A lower bound from overlapping impurity models for a benzenoid C₂₅H₁₃ anion of seven rings in the Hubbard model

The neutral parent is C₂₅H₁₃, with the SMILES [CH]1C=Cc2ccc3cc4ccc5cccc6cc7cc1c2c3c7c4c56. Its 25 carbons, numbered in that order, have one π orbital each, and the 31 bonds are 1–2–…–25, 1–20, 4–21, 7–22, 9–24, 12–25, 16–25 and 18–23. The Hamiltonian is H = −t Σ hᵢⱼ + U Σ nᵢ↑nᵢ↓, where hᵢⱼ = Σσ (c†ᵢσ cⱼσ + h.c.) hops along a bond. Here t = 1 and U = 1.5, so energies are in units of t.

We bound E₀, the lowest energy of this finite lattice model with 26 π electrons, by writing H as small impurity models plus free electrons.

Bounds are rounded outwards (lower ones down, upper ones up). Gaps and their percentages come from the printed numbers.

The Hückel levels are ±2.653, ±2.351, ±2.019, ±1.902, ±1.683, ±1.414, ±1.296, ±1.176, ±1 (twice), ±0.799, ±0.456 and 0, so 26 free electrons close a shell below a gap of 0.456. The best determinant found gives −25.328 and a matrix-product state of bond dimension 320 gives E₀ ≤ −26.135. The difference, 0.807, serves as the correlation energy.

Let P be the spin-summed density matrix of free electrons at a temperature τ. For τ = 0.5, the best of seven tried for single atoms, the chemical potential is 0.13 and the occupations, each rounded from its full value, are 1.99 (×2), 1.97 (×2), 1.95, 1.91, 1.89, 1.86, 1.81 (×2), 1.73, 1.53, 1.13, 0.69, 0.42, 0.30 (×2), 0.22, 0.18, 0.14, 0.09, 0.06, 0.04, 0.02 and 0.01. In P, atom i is tied to just one other orbital, its bath fᵢ ∝ Σ Pᵢⱼcⱼ over j ≠ i. Since 1.5n↑n↓ = 0.75(n − 1)² + 0.75(n − 1), we take from H, for each atom, the two-orbital piece 0.75(nᵢ − 1)² − vΣσ(c†ᵢσfᵢσ + h.c.) + a(nᵢ − 1) + b(Σσ f†ᵢσfᵢσ − 1), with fᵢ normalized. What remains has no interaction, and the lowest energies of all the parts add up to a lower bound, although the fᵢ overlap. A piece's lowest energy is taken over all electron numbers. Below, fᵢ is row i of 100P, rounded and without its smallest entries, for the first of the equivalent atoms; v, a and b are tuned; and the slack is the piece's mean in the symmetry-averaged trial state less its bound.

atoms | fᵢ ∝ | v | a | b | energy ≥ | slack
1, 15 | 58c₂ + 51c₂₀ − 14c₄ − 6c₁₈ + 4c₆ − 4c₂₂ − 3c₁₉ | 0.4 | −0.43 | −0.31 | −0.5119 | 0.058
2, 14 | 58c₁ + 58c₃ − 14c₂₁ − 7c₅ − 7c₁₉ + 3c₇ + 3c₂₃ | 0.52 | −0.32 | −0.26 | −0.7314 | 0.030
3, 13 | 58c₂ + 51c₄ − 14c₂₀ − 8c₆ − 4c₂₂ + 3c₈ + 3c₁₈ | 0.41 | −0.44 | −0.33 | −0.5301 | 0.049
4, 12 | 51c₃ + 50c₅ + 47c₂₁ − 14c₁ − 12c₇ − 4c₁₉ − 4c₂₃ + 3c₉ | 0.53 | −0.43 | −0.39 | −0.7498 | 0.044
5, 11 | 59c₆ + 50c₄ − 13c₂₂ − 8c₈ − 7c₂ − 3c₂₀ + 3c₂₄ | 0.42 | −0.41 | −0.34 | −0.5461 | 0.047
6, 10 | 59c₅ + 50c₇ − 14c₂₁ − 8c₃ − 6c₉ + 4c₁ − 4c₂₃ + 3c₁₉ | 0.43 | −0.43 | −0.35 | −0.5647 | 0.050
7, 9 | 52c₈ + 50c₆ + 46c₂₂ − 12c₄ − 12c₂₄ − 6c₁₀ − 4c₁₈ − 4c₂₀ + 3c₂ + 3c₁₂ | 0.5 | −0.4 | −0.37 | −0.6933 | 0.047
8 | 52c₇ + 52c₉ − 13c₂₃ − 8c₅ − 8c₁₁ − 4c₂₁ − 4c₂₅ + 3c₃ + 3c₁₃ + 3c₁₇ + 3c₁₉ | 0.41 | −0.49 | −0.32 | −0.5334 | 0.076
16, 20 | 52c₁₇ + 51c₁₅ + 47c₂₅ − 14c₁₃ − 12c₂₃ − 6c₁₉ − 4c₉ − 3c₁₁ + 3c₂₁ | 0.62 | −0.3 | −0.25 | −0.9210 | 0.037
17, 19 | 52c₁₆ + 52c₁₈ − 13c₂₄ − 7c₁₄ − 6c₂₀ − 4c₁₂ − 4c₂₂ + 3c₈ + 3c₁₀ − 3c₁₅ − 3c₁₉ | 0.37 | −0.45 | −0.28 | −0.4612 | 0.064
18 | 52c₁₇ + 52c₁₉ + 46c₂₃ − 12c₂₁ − 12c₂₅ − 6c₁ − 6c₁₅ − 4c₇ − 4c₉ + 3c₃ + 3c₁₃ | 0.61 | −0.31 | −0.24 | −0.9024 | 0.039
21, 25 | 48c₂₂ + 47c₄ + 47c₂₀ − 14c₂ − 14c₆ − 12c₁₈ − 4c₈ − 4c₂₄ + 3c₁₆ | 0.51 | −0.37 | −0.31 | −0.7126 | 0.045
22, 24 | 48c₂₁ + 48c₂₃ + 46c₇ − 13c₅ − 13c₁₉ − 12c₉ − 4c₁ − 4c₃ − 4c₁₇ − 4c₂₅ + 3c₁₁ | 0.57 | −0.36 | −0.28 | −0.8265 | 0.044
23 | 48c₂₂ + 48c₂₄ + 46c₁₈ − 13c₈ − 12c₁₆ − 12c₂₀ − 4c₄ − 4c₆ − 4c₁₀ − 4c₁₂ + 3c₂ + 3c₁₄ | 0.48 | −0.47 | −0.4 | −0.6568 | 0.056

The 25 pieces add up to at least −16.5898. H's one-body matrix less theirs has eigenvalues e = −0.681, −0.358, −0.080, 0.075, 0.178, 0.378, 0.426, 0.456, 0.477, 0.530, 0.532, 0.537 (twice), 0.540, 0.625, 0.667, 0.801, 0.948, 1.069, 1.101, 1.411, 1.626, 1.725, 2.023 and 2.307, and the remainder is Σ e(n − 1) over those orbitals, plus (U/2)(26 − 25) = 0.75. With 26 electrons Σ e(n − 1) is at least −11.837, so E₀ ≥ 0.75 − 11.837 − 16.5898 = −27.6768. The 25 pieces' slacks add up to 1.201, which is 78% of the 1.5418 between this and the upper bound. The pieces take so much hopping that the gap at the Fermi level shrinks from 0.456 to almost nothing in the remainder.

With P unrounded, τ sets how far the baths reach. A piece can also be a bond with its baths (orthogonalized to it and each other), any one-body terms and tuned shares of U. Each bound is found and verified in about 0.8 s for atoms and 4.1 s for bonds, and gaps are shares of the correlation energy.

τ | neighbours' share of Σ Pᵢⱼ², i ≠ j | E₀ ≥ from 25 atoms | gap | E₀ ≥ from 31 bonds | gap
0.1 | 85% | −28.085 | 242% | −27.018 | 109%
0.2 | 88% | −27.919 | 221% | −27.005 | 108%
0.3 | 90% | −27.777 | 203% | −26.966 | 103%
0.5 | 94% | −27.714 | 196% | −26.940 | 100%
0.7 | 97% | −27.911 | 220% | −26.992 | 106%
1 | 99% | −28.257 | 263% | −27.107 | 120%
2 | 99.9% | −28.743 | 323% | −27.309 | 145%

Without baths, the bounds and gaps are −33.998 (974%) for atoms, −32.111 (741%) for bonds and −29.910 (468%) for triples. At best, −26.940 ≤ E₀ ≤ −26.135. At other U, the best of those temperatures give:

U | best determinant | E₀ ≤ | τ | E₀ ≥ from atoms | gap | τ | E₀ ≥ from bonds | gap
2 | −21.942 | −23.407 | 0.5 | −25.640 | 152% | 0.7 | −24.506 | 75%
4 | −10.939 | −14.407 | 1 | −18.865 | 129% | 1 | −16.418 | 58%
8 | −0.612 | −3.505 | 2 | −9.359 | 202% | 2 | −6.415 | 101%